Bounds on the magnetization curve of the spin-1/2 Heisenberg antiferromagnet on the spinel lattice, J = (1, 1)

Spins 1/2 sit on the infinite spinel lattice (a pyrochlore lattice coupled to a diamond lattice's sites). Its 3D cell has six sites (A1 to A4, B1, B2), and A2(0,0,1) is A2 shifted by (0,0,1) cells. Each cell's 36 bonds form two symmetry classes:
class 1, J₁ = 1: A1–A2, A1–A2(0,0,1), A1–A3, A1–A3(−1,0,0), A1–A4, A1–A4(0,−1,0), A2–A3, A2–A3(−1,0,−1), A2–A4, A2–A4(0,−1,−1), A3–A4, A3–A4(1,−1,0) (between octahedral sites, making a connected net)
class 2, J₂ = 1: A1–B1(−1,0,0), A1–B1(0,−1,0), A1–B1(0,0,1), A1–B2, A1–B2(−1,1,0), A1–B2(−1,0,−1), A2–B1, A2–B1(−1,0,0), A2–B1(0,−1,0), A2–B2(0,0,−1), A2–B2(−1,0,−1), A2–B2(−1,1,−1), A3–B1, A3–B1(0,−1,0), A3–B1(0,0,1), A3–B2, A3–B2(0,1,0), A3–B2(0,0,−1), A4–B1, A4–B1(−1,0,0), A4–B1(0,0,1), A4–B2(0,1,0), A4–B2(−1,1,0), A4–B2(−1,1,−1) (between octahedral and tetrahedral sites, making a connected net)
H = Σ J Sᵢ·Sⱼ − h Σ Sᶻᵢ counts each bond once, with ħ = 1. Bound the ground-state energy per site e at every h ≥ 0, and the field h* at which all spins become polarized.

Decimal bounds and ranges are rounded outwards (lower ends down, upper ends up). Gaps and the trial energy's size come from the rounded bounds.

Let c₁, c₂ be the mean of ⟨S·S⟩ over each class, and m that of ⟨Sᶻ⟩, which by site letter is m = (2/3)m(A) + (1/3)m(B). Then e = 2c₁ + 4c₂ − hm. A piece with total spin T has Tᶻ ≤ T, so any rising line under its levels, plotted against T, is an operator inequality in Tᶻ. Averaged over the piece's symmetry copies, it holds for these means in any state. S₁, S₂, … are a piece's spins as listed, and a sum of spins shares its letter with its quantum number.

The bond A1–A2 has levels −3/4, 1/4 at T = 0, 1, so c₁ ≥ max[−3/4, 2m(A) − 3/4].
The bond A1–B1(−1,0,0) likewise gives c₂ ≥ max[−3/4, m(A) + m(B) − 3/4].
(a) On the triangle {A1, A3(−1,0,0), B1(−1,0,0)}, T = S₁+S₂+S₃ gives S₁·S₂ + S₁·S₃ + S₂·S₃ = (1/2)T(T+1) − 9/8. Its lowest level for each T is −3/4, 3/4 at T = 1/2, 3/2, and Tᶻ averages to 2m(A) + m(B). So
  c₁ + 2c₂ ≥ max[−3/4, 3m(A) + (3/2)m(B) − 3/2].

Minimizing e under these, with c₁ ≤ 1/4, c₂ ≤ 1/4, |m(A)| ≤ 1/2 and |m(B)| ≤ 1/2, gives a broken line:
h | optimal c₁, c₂ | optimal m(A), m(B) | e ≥
0 to 9 | 1/4, −1/2 | 1/4, 0 | −3/2 − (1/6)h
above 9 | 1/4, 1/4 | 1/2, 1/2 | 3/2 − (1/2)h
As e is concave in h, and its slope is at least −1/2, only the corners need proof, each by a positive combination of the inequalities:
  h = 0: e = 2(c₁ + 2c₂) ≥ −3/2
  h = 9: e = (2c₁ + 4c₂ − 6m(A) − 3m(B)) ≥ −3

Trial states give upper bounds. In the cone state the spins have azimuth 0° at A1, 0° at A2, 60° at A3, 300° at A4, 180° at B1, 180° at B2 in every cell, and one polar angle θ. So e ≤ −(13/24) sin²θ + (3/2) cos²θ − (1/2)h cos θ, which is least at cos θ = (6/49)h, up to 1.
State 1 has B1 and B2 down and the rest up: c₁ = 1/4, c₂ = −1/4 and m = 1/6, so e ≤ −1/2 − (1/6)h.
State 2 has all spins up: c₁ = 1/4, c₂ = 1/4 and m = 1/2, so e ≤ 3/2 − (1/2)h.

The pieces are added one at a time below. Gaps are relative to 0.541, the size of the trial energy at h = 0. The last column is what the inequalities allow once e is at most the trial energy, before that is rounded.
h | e ≥ from bonds | with (a) | e ≤ | gap | m over its saturated value
0 | −4.500 | −1.500 | −0.541 (cone) | 177% | ≤ 0.55
2 | −4.500 | −1.834 | −0.833 (state 1) | 185% | ≤ 0.62
4 | −4.500 | −2.167 | −1.166 (state 1) | 185% | ≤ 0.74
6 | −4.500 | −2.500 | −1.643 (cone) | 158% | 0.04 to 0.91
8 | −4.500 | −2.834 | −2.500 (cone) | 62% | 0.25 to 1.00

Above h = 9 the lower bound equals the polarized state's energy, so h* ≤ 9. The cone is lower than that state up to h = 49/6. Small tilts εu, with u = −1, −1, −1, −1, 2, 2 on A1, A2, A3, A4, B1, B2, do better. As Σ(uᵢ − uⱼ)² is 0 and 216 by class, they change a cell's energy by ε²/2 times hΣSᵢuᵢ² − ΣJSᵢSⱼ(uᵢ − uⱼ)² = 6h − 54, which is negative for h < 9. So h* = 9 exactly.